The spinless Salpeter equation for a particle of mass 1 in the Gaussian well

In the continuum in three dimensions (ħ = c = 1), H = √(p² + 1) + V(r), with V = −1.4e^(−0.25r²). Bound the lowest level E for ℓ = 0 and 1. Gaps are relative to the binding energy below 1.

Bounds are rounded outwards (lower ones down, upper ones up). Gaps and other percentages come from the printed numbers.

Two local substitutes for the root give lower bounds. One is Herbst's inequality, which in the sector ℓ is |p| ≥ C/r with C = 2Γ(ℓ/2 + 1)²/Γ(ℓ/2 + ½)². It's applied after √(p² + 1) ≥ s|p| + √(1 − s²) for any s in [0, 1]. The other uses that the square root is operator monotone: for any φ(r), 1 + p² ≥ M = 1 + φ′ + (2ℓ + 2)φ/r − φ², so H ≥ V + √M if M ≥ 0. From above, the root lies below each tangent (1 + p² + μ²)/(2μ), which gives a Schrödinger operator, and Ritz's method can take it exactly in momentum space. All bounds are proved in interval arithmetic. Brackets show the gap to the best bound on the other side.

For ℓ = 0, where the binding energy is about 0.493 (uncertified):
- With C = 2/π and s = 0.6, V + 0.6C/r ≥ −0.7196, with its minimum at r ≈ 0.87, and the mass adds about 0.8000, so E ≥ 0.080 (87%).
- φ = 4r/(4 + r²) gives M = 1 + 12/(4 + r²) − 24r²/(4 + r²)² and E ≥ 0.441 (13%), tightest at r ≈ 1.4.
- φ = 2.7r/(4 + r²) + 5.89r/(25 + r²) gives M = 1 + 8.1/(4 + r²) + 17.67/(25 + r²) − 12.69r²/(4 + r²)² − 31.806r²/((25 + r²)(4 + r²)) − 46.4721r²/(25 + r²)² and E ≥ 0.481 (5.2%), tightest at r ≈ 1.2 and 4.5.
- The best φ solves a Klein–Gordon problem: a validated node count shows 1 + p² ≥ max(0.4975 − V, 0)², so E ≥ 0.4975 (1.9%).
- The nonrelativistic tangent μ = 1 adds 1 to the level of p²/2 + V, at most −0.39749, so E ≤ 0.6026 (21%).
- The tangent μ = 1.4 adds about 1.05714 to the level of p²/2.8 + V, at most −0.51732, so E ≤ 0.5399 (8.6%).
- The radial function e^(−1.1r) has ⟨V⟩ ≈ −0.89040 and ⟨p²⟩ = 1.21, so Jensen's inequality would put its kinetic term below 1.48661. Its momentum density, ∝ p²/(p² + 1.21)⁴, gives about 1.41756, so E ≤ 0.5272 (6.0%).
- Polynomials of 4, 6 and 8 terms times e^(−2r) give E ≤ 0.507422, 0.506629 and 0.506622 (1.5 s).
So 0.4975 ≤ E ≤ 0.506622, a gap of 1.9%. The last Ritz step gained under 0.1% of that.

For ℓ = 1, where the binding energy is about 0.0637 (uncertified):
- With C = π/2 and s = 0.75, V + 0.75C/r ≥ −0.01618, with its minimum at r ≈ 1.4, and the mass adds about 0.66144, so E ≥ 0.645 (458%).
- φ = 4.4r/(4 + r²) gives M = 1 + 22/(4 + r²) − 28.16r²/(4 + r²)² and E ≥ 0.8930 (68%), tightest at r ≈ 1.8.
- φ = 3.8r/(4 + r²) + 2.1r/(25 + r²) gives M = 1 + 19/(4 + r²) + 10.5/(25 + r²) − 22.04r²/(4 + r²)² − 15.96r²/((25 + r²)(4 + r²)) − 8.61r²/(25 + r²)² and E ≥ 0.9077 (45%), tightest at r ≈ 1.7.
- The best φ gives E ≥ 0.9313 (8.2%).
- The tangent μ = 1.46 adds about 1.07247 to the level of p²/2.92 + V, at most −0.09966, so E ≤ 0.9729 (65%).
- The radial function r e^(−1.1r) has ⟨V⟩ ≈ −0.50111 and ⟨p²⟩ = 1.21, so Jensen's inequality would put its kinetic term below 1.48661. Its momentum density, ∝ p⁴/(p² + 1.21)⁶, gives about 1.44377, so E ≤ 0.9427 (18%).
- Polynomials of 4, 6 and 8 terms times r e^(−1.5r) give E ≤ 0.93726, 0.93671 and 0.93652 (1.4 s).
So 0.9313 ≤ E ≤ 0.93652, a gap of 8.2%. The last Ritz step gained 3.6% of that.

The step from ℓ = 0 to ℓ = 1 is therefore between 0.424 and 0.440.